A lower bound worked in full for HBNH⁺, (3e, 4o)

The model geometry is linear, with these bond lengths in Å: B–N 1.31; B–H1 1.19; N–H2 1.02. H is the Coulomb Hamiltonian of 3 electrons in the 4 natural orbitals of a ²B₁ CASSCF/cc-pVDZ solution, with 5 inner orbitals (5 a₁) kept full.

Orbitals (C2v labels; main atomic weights):
1 (b₂): π(B–N); N 2p 77%, B 2p 22%
2 (b₁): π(B–N); N 2p 83%, B 2p 16%
3 (b₂): π*(B–N); B 2p 66%, N 2p 21%, non-valence 13%
4 (b₁): π*(B–N); B 2p 67%, N 2p 14%, non-valence 19%

With E_pq = Σ_σ a†_pσ a_qσ, and leaving out the constant energy of the nuclei and inner orbitals, H = Σ h_pq E_pq + ½ Σ (pq|rs)(E_pq E_rs − δ_qr E_ps). The integrals below, rounded to whole millihartrees (mEh), define this finite model, whose lower bounds say nothing about the continuum. Those not related to them by permutation symmetry are zero.
h₁₁ = −1880, h₂₂ = −1918, h₃₃ = −1257, h₄₄ = −1198, h₁₃ = −271, h₂₄ = −225
(11|11) = 577, (22|22) = 620, (33|33) = 524, (44|44) = 515, (11|22) = 543, (11|33) = 519, (11|44) = 474, (22|33) = 490, (22|44) = 520, (33|44) = 477
(12|12) = 27, (13|13) = 144, (14|14) = 13, (23|23) = 14, (24|24) = 134, (34|34) = 21
(11|13) = 134, (11|24) = 113, (12|14) = 7, (12|23) = 11, (12|34) = 19, (13|22) = 134, (13|24) = 111, (13|33) = 77, (13|44) = 64, (14|23) = 14, (14|34) = 1, (22|24) = 148, (23|34) = 4, (24|33) = 73, (24|44) = 70

Enclose its lowest doublet energy E by a trial state and a certificate short enough to check.

Energy bounds are rounded outwards (lower ones down, upper ones up), and floors on eigenvalues and the certificate's constant are rounded down. Gaps come from the printed energies.

The determinant Φ with occupations |2100⟩ has E₀ = 2h₁₁ + h₂₂ + (11|11) + 2(11|22) − (12|12) = −4042. These orthogonal functions have its spin:
E₃₁²Φ/2, with coupling to Φ (13|13) = 144, lies −2h₁₁ + 2h₃₃ − (11|11) + (33|33) − 2(11|22) + 2(22|33) + (12|12) − (23|23) = 1100 above it
E₃₁E₄₂Φ, with squared norm 2 and coupling to Φ 2(13|24) − (14|23) = 208
On Φ and these, H − E₀ has the lower triangle [0; 144, 1100; 208, 203, 2608]. The coefficients 1, −0.11, −0.07 give E ≤ −4042 − 31.5846/1.0219 ≤ −4072.90. Full CI, which is numerically exact, gives E ≤ −4074.526, so the correlation energy E₀ − E is 32.526 mEh.

On 3 electrons, H is a sum over pairs of K = (h + h′)/2 + v, where h and h′ act on the pair's two electrons and v is their repulsion. A doublet has on average 1.5 singlet and 1.5 triplet pairs. Each costs at least K's lowest eigenvalue for its spin (the D condition). The normalized pair 11 has 2×(−1880)/2 + 577 = −1303.0, and 12 has (−1880 − 1918)/2 + 543 ± 27. Here are K's blocks, as rounded lower triangles, each with a floor on its eigenvalues that was proved by exact elimination.
Singlet 11, 13, 22, 24, 33, 44: [−1303.0; −2.1, −905.5; 27.0, 15.6, −1298.0; 9.9, 33.0, 50.2, −904.0; 144.0, −82.7, 14.0, 5.7, −733.0; 13.0, 1.4, 134.0, −60.1, 21.0, −683.0] ≥ −1356.0
Singlet 12, 14, 23, 34: [−1329.0; 7.5, −1052.0; 9.5, 130.0, −1083.5; 125.0, −70.5, −35.5, −729.5] ≥ −1355.8
Triplet 12, 14, 23, 34: [−1383.0; −6.5, −1078.0; 12.5, −92.0, −1111.5; 97.0, −72.5, 43.5, −771.5] ≥ −1398.3
Triplet 13, 24: [−1193.5; 5.0, −1172.0] ≥ −1194.7
So E ≥ −1.5×1356.0 − 1.5×1398.3 ≥ −4131.5, a gap of 175% of the correlation energy.

Holes give the Q condition. The full shell has the Fock elements F₁₁ = −1880 + 577 + 2×543 − 27 + 2×519 − 144 + 2×474 − 13 = 1585, F₂₂ = −1918 + 620 + 2×543 − 27 + 2×490 − 14 + 2×520 − 134 = 1633, F₃₃ = −1257 + 524 + 2×519 − 144 + 2×490 − 14 + 2×477 − 21 = 2060, F₄₄ = −1198 + 515 + 2×474 − 13 + 2×520 − 134 + 2×477 − 21 = 2091, F₁₃ = 324 and F₂₄ = 354, and the energy tr(h + F) = 1116. Its 5 holes have −F for h and the same repulsion, and form 4 singlet and 6 triplet pairs.
Singlet 11, 13, 22, 24, 33, 44: [−215.5; 75.0, −248.3; 27.0, 15.6, −196.5; 9.9, 33.0, 84.1, −277.0; 144.0, −5.7, 14.0, 5.7, −506.0; 13.0, 1.4, 134.0, −26.2, 21.0, −530.5] ≥ −593.6
Singlet 12, 14, 23, 34: [−234.5; 31.5, −432.0; 64.0, 130.0, −419.3; 125.0, −16.0, −11.5, −539.8] ≥ −590.9
Triplet 12, 14, 23, 34: [−288.5; 17.5, −458.0; −42.0, −92.0, −447.3; 97.0, −18.0, 19.5, −581.8] ≥ −617.0
Triplet 13, 24: [−536.3; 5.0, −545.0] ≥ −547.3
So E ≥ 1116 − 4×593.6 − 6×617.0 = −4960.4, a gap of 2724%.

Subtracting squares first does better. Let γ_pq = ⟨E_pq⟩ and Γ_pq,rs = Σ_στ ⟨a†_pσ a†_qτ a_sτ a_rσ⟩ = Γ_qp,sr = Γ_rs,pq in a real state, so that ⟨H⟩ = Σ h_pq γ_pq + ½ Σ (pr|qs) Γ_pq,rs. ‖B‖² is ⟨B†B⟩ summed over any spin components, P†_pq = a†_p↑a†_q↓ + a†_q↑a†_p↓ (one term if p = q), and σ_pq = a†_p σ a_q with Pauli's matrices.
s₁ = ‖E₁₃ + 0.76E₂₄ + 0.18E₃₁ + 0.18E₄₂‖² = 0.0324γ₁₁ + 0.0324γ₂₂ + γ₃₃ + 0.5776γ₄₄ + 1.0324Γ₁₃,₃₁ + 0.61Γ₂₄,₄₂ + 0.36Γ₁₁,₃₃ + 0.6336Γ₁₂,₃₄ + 1.5848Γ₁₄,₃₂ + 0.2736Γ₂₂,₄₄
s₂ = ‖P†₂₂ + 0.8P†₁₁ + 0.12P†₁₃ + 0.09P†₄₄‖² = 1.6769 − 0.6544γ₁₁ − γ₂₂ − 0.0144γ₃₃ − 0.0081γ₄₄ − 0.192γ₁₃ + 0.32Γ₁₁,₁₁ + 0.0144Γ₁₃,₁₃ + 0.0144Γ₁₃,₃₁ + 0.5Γ₂₂,₂₂ + 0.00405Γ₄₄,₄₄ + 0.192Γ₁₁,₁₃ + 0.8Γ₁₁,₂₂ + 0.072Γ₁₁,₄₄ + 0.24Γ₁₃,₂₂ + 0.0216Γ₁₃,₄₄ + 0.09Γ₂₂,₄₄
s₃ = ‖σ₄₄ + 0.84σ₂₄ + 0.62σ₃₃ + 0.29σ₁₃‖² = 1.4055γ₃₃ + 5.1168γ₄₄ − 0.1682Γ₁₃,₁₃ − 0.0841Γ₁₃,₃₁ − 1.4112Γ₂₄,₂₄ − 0.7056Γ₂₄,₄₂ − 1.1532Γ₃₃,₃₃ − 1.24Γ₃₄,₃₄ − 2.48Γ₃₄,₄₃ − 3Γ₄₄,₄₄ − 1.0788Γ₁₃,₃₃ − 0.9744Γ₁₄,₂₃ − 0.4872Γ₁₄,₃₂ − 0.58Γ₁₄,₃₄ − 1.16Γ₁₄,₄₃ − 2.0832Γ₂₃,₃₄ − 1.0416Γ₂₃,₄₃ − 5.04Γ₂₄,₄₄
s₄ = ‖E₂₄ + 0.31E₂₂ + 0.13E₃₁ − 0.41‖² = 0.1681 + 0.0169γ₁₁ − 0.1581γ₂₂ + γ₄₄ − 0.1066γ₁₃ − 0.2γ₂₄ + 0.0169Γ₁₃,₃₁ + 0.0961Γ₂₂,₂₂ + Γ₂₄,₄₂ + 0.0806Γ₁₂,₃₂ + 0.26Γ₁₂,₃₄ + 0.62Γ₂₂,₂₄
s₅ = ‖E₂₃ + 0.73E₁₄ + 0.24E₁₂ + 0.23E₂₁‖² = 0.0529γ₁₁ + 0.0576γ₂₂ + γ₃₃ + 0.5329γ₄₄ + 0.46γ₁₃ + 0.3504γ₂₄ + 0.1105Γ₁₂,₂₁ + 0.5329Γ₁₄,₄₁ + Γ₂₃,₃₂ + 0.1104Γ₁₁,₂₂ + 0.3358Γ₁₁,₂₄ + 0.46Γ₁₂,₂₃ + 0.3504Γ₁₂,₄₁ + 0.48Γ₁₃,₂₂ + 1.46Γ₁₃,₄₂

In ⟨H⟩ − 231.7s₁ − 25s₂ − 28.5s₃ − 47.4s₄ − 27.1s₅, these coefficients change:
constant: −1.6769×25 − 0.1681×47.4 ≥ −49.9
γ₁₁: −1880 − 0.0324×231.7 + 0.6544×25 − 0.0169×47.4 − 0.0529×27.1 ≈ −1873.38
γ₂₂: −1918 − 0.0324×231.7 + 25 + 0.1581×47.4 − 0.0576×27.1 ≈ −1894.57
γ₃₃: −1257 − 231.7 + 0.0144×25 − 1.4055×28.5 − 27.1 ≈ −1555.5
γ₄₄: −1198 − 0.5776×231.7 + 0.0081×25 − 5.1168×28.5 − 47.4 − 0.5329×27.1 ≈ −1539.3
γ₁₃: −542 + 0.192×25 + 0.1066×47.4 − 0.46×27.1 ≈ −544.61
γ₂₄: −450 + 0.2×47.4 − 0.3504×27.1 ≈ −450.02
Γ₁₁,₁₁: 288.5 − 0.32×25 = 280.5
Γ₁₂,₂₁: 27 − 0.1105×27.1 ≈ 24.01
Γ₁₃,₁₃: 519 − 0.0144×25 + 0.1682×28.5 ≈ 523.43
Γ₁₃,₃₁: 144 − 1.0324×231.7 − 0.0144×25 + 0.0841×28.5 − 0.0169×47.4 ≈ −93.97
Γ₁₄,₄₁: 13 − 0.5329×27.1 ≈ −1.44
Γ₂₂,₂₂: 310 − 0.5×25 − 0.0961×47.4 ≈ 292.94
Γ₂₃,₃₂: 14 − 27.1 = −13.1
Γ₂₄,₂₄: 520 + 1.4112×28.5 ≈ 560.22
Γ₂₄,₄₂: 134 − 0.61×231.7 + 0.7056×28.5 − 47.4 ≈ −34.63
Γ₃₃,₃₃: 262 + 1.1532×28.5 ≈ 294.87
Γ₃₄,₃₄: 477 + 1.24×28.5 = 512.34
Γ₃₄,₄₃: 21 + 2.48×28.5 = 91.68
Γ₄₄,₄₄: 257.5 − 0.00405×25 + 3×28.5 ≈ 342.9
Γ₁₁,₁₃: 268 − 0.192×25 = 263.2
Γ₁₁,₂₂: 27 − 0.8×25 − 0.1104×27.1 ≈ 4.01
Γ₁₁,₂₄: 14 − 0.3358×27.1 ≈ 4.9
Γ₁₁,₃₃: 144 − 0.36×231.7 ≈ 60.59
Γ₁₁,₄₄: 13 − 0.072×25 = 11.2
Γ₁₂,₂₃: 22 − 0.46×27.1 ≈ 9.53
Γ₁₂,₃₂: 268 − 0.0806×47.4 ≈ 264.18
Γ₁₂,₃₄: 222 − 0.6336×231.7 − 0.26×47.4 ≈ 62.87
Γ₁₂,₄₁: 14 − 0.3504×27.1 ≈ 4.5
Γ₁₃,₂₂: 22 − 0.24×25 − 0.48×27.1 ≈ 2.99
Γ₁₃,₃₃: 154 + 1.0788×28.5 ≈ 184.75
Γ₁₃,₄₂: 28 − 1.46×27.1 ≈ −11.57
Γ₁₃,₄₄: 2 − 0.0216×25 = 1.46
Γ₁₄,₂₃: 38 + 0.9744×28.5 ≈ 65.77
Γ₁₄,₃₂: 222 − 1.5848×231.7 + 0.4872×28.5 ≈ −131.31
Γ₁₄,₃₄: 128 + 0.58×28.5 = 144.53
Γ₁₄,₄₃: 2 + 1.16×28.5 = 35.06
Γ₂₂,₂₄: 296 − 0.62×47.4 ≈ 266.61
Γ₂₂,₄₄: 134 − 0.2736×231.7 − 0.09×25 ≈ 68.36
Γ₂₃,₃₄: 8 + 2.0832×28.5 ≈ 67.37
Γ₂₃,₄₃: 146 + 1.0416×28.5 ≈ 175.69
Γ₂₄,₄₄: 140 + 5.04×28.5 = 283.64
Sharing each, unrounded, among its equal moments gives new integrals, and a new K.
Singlet 11, 13, 22, 24, 33, 44: [−1312.38; −6.44, −1284.98; 4.01, 2.12, −1308.68; 3.46, 13.22, 29.42, −1191.34; 60.59, −61.91, 14.00, 5.66, −965.76; 11.20, 1.03, 68.36, 41.46, 21.00, −853.50] ≥ −1323.35
Singlet 12, 14, 23, 34: [−1316.97; 2.75, −1233.78; 0.70, −32.77, −1248.14; 45.44, −46.36, 9.02, −943.38] ≥ −1323.35
Triplet 12, 14, 23, 34: [−1364.98; −1.76, −1230.90; 8.83, 98.54, −1221.94; 17.44, −81.42, 58.35, −1126.74] ≥ −1366.42
Triplet 13, 24: [−1097.03; 24.78, −1122.09] ≥ −1137.34
So E ≥ −49.9 − 1.5×1323.35 − 1.5×1366.42 ≥ −4084.56, a gap of 31%, and with the short trial state −4084.56 ≤ E ≤ −4072.90.

What each square buys, with the weights optimized afresh each time:
square | E ≥ with those up to it | E ≥ with all but it
s₁ | −4109.7 | −4115.8
s₂ | −4094.9 | −4102.9
s₃ | −4086.3 | −4092.0
s₄ | −4086.0 | −4086.1
s₅ | −4084.5 | −4086.0

A semidefinite program over all squares of aa, a†a† and a†a (DQG) certifies −4079.49 (a gap of 15%, in 0.02 s). Adding T1 and T2′, the sums of two squares of cubic operators whose three-electron terms cancel, gives −4074.833 (a gap of 0.94%, in 0.06 s).